The spin of four strongly repelling electrons on a seven-site cluster with 13 bonds

The seven sites have one orbital each, and the 13 bonds are 1–2–…–7, 2–5, 2–7, 3–6, 3–7, 4–6, 4–7 and 5–7. The Hamiltonian is H = −t Σ hᵢⱼ + U Σ nᵢ↑nᵢ↓, where hᵢⱼ = Σσ (c†ᵢσ cⱼσ + h.c.) hops along a bond. Here t = −1, so energies are in units of |t|.

This finite Hubbard model holds four electrons, and E(S) is its lowest energy with total spin S. Which spin does the ground state have at large U, and from which U on can that be proved?

Each U that suffices for the proof is rounded up, as are bounds marked ≤. Ratios come from the printed numbers.

The one-electron levels are −2.30824, −1.29457, −1, −0.49053, 0, 1 and 4.09335. The fully polarized state fills the lowest four, for an energy of −5.0933 at any U. Let T be the hopping, P project on states with no doubly occupied site, and Q = 1 − P. At U = ∞ only PTP is left.

S | multiplets in P | in Q | lowest of T | lowest of PTP
0 | 70 | 126 | −7.2056 | −5.1320
1 | 105 | 105 | −6.9111 | −5.3522
2 | 35 | 0 | −5.0933 | −5.0933

The triplet wins at U = ∞, and since that state feels no repulsion, its energy E* ≈ −5.3522 is an upper bound at every U. For another spin, let γ be the height of PTP above E*, and κ the depth of T below E*, so that Q(H − E*)Q ≥ U − κ. With B = QTP, the Schur complement shows that this spin lies above E* once U > κ + ‖B(PTP − E*)⁻¹B†‖, and more crudely once U > κ + ‖B‖²/γ. For S = 0 the crude value is about 1.8534 + 23.11/0.2202. Keeping all of QHQ gives the exact U at which the spin passes E*. Each value is rounded up and verified (0.06 s in all), and covers every larger U. S = 2 has no states in Q, and stays above E*.

S | κ | γ | ‖B‖² | U that suffices: crude | with the resolvent | with all of QHQ
0 | 1.8534 | 0.2202 | 23.11 | 107 | 26.8 | 22

So the ground state is a triplet for every U ≥ 22. The crude test asks for 4.9 times that, and the resolvent for 1.22 times. The triplet's own energy is lower at finite U, and an upper bound found at one U holds for all smaller U. Using it in place of E* extends the proof a step at a time.

from U | E(1) ≤ | first other spin to reach it | proved down to U
22 | −5.5201 | 0 | 11.8
11.8 | −5.6500 | 0 | 8.27
8.27 | −5.7563 | 0 | 6.47
6.47 | −5.8439 | 0 | 5.37
5.37 | −5.9173 | 0 | 4.62
4.62 | −5.9801 | 0 | 4.08
4.08 | −6.0337 | 0 | 3.66
3.66 | −6.0814 | 0 | 3.33

Together these prove S = 1 for all U ≥ 3.33, where we stop. Uncertified values of E(S) − E*, for the spins that depend on U, are:

U | S = 0 | S = 1
1 | −1.220 | −1.228
2 | −0.968 | −0.989
5 | −0.526 | −0.595
10 | −0.223 | −0.344
20 | −0.020 | −0.184
50 | 0.120 | −0.076
100 | 0.169 | −0.038

Other electron numbers N < 7 go the same way. Near ties at U = ∞ are left undecided.

N | E* | other S | κ | γ | ‖B‖² | U with the resolvent | with all of QHQ
2 | −3.7225 (S = 0) | 1 | −0.1197 | 0.1197 | 0.00 | 0 | 0
3 | −4.6288 (S = 1/2) | 3/2 | −0.0260 | 0.0260 | 0.00 | 0 | 0
5 | −5.1336 (S = 3/2) | 1/2 | 3.0720 | 0.0202 | 24.63 | 301 | 296
5 | the same | 5/2 | −0.0403 | 0.0403 | 0.00 | 0 | 0
6 | −4.093 (S = 2 or 3, within 0.01) | – | – | – | – | – | –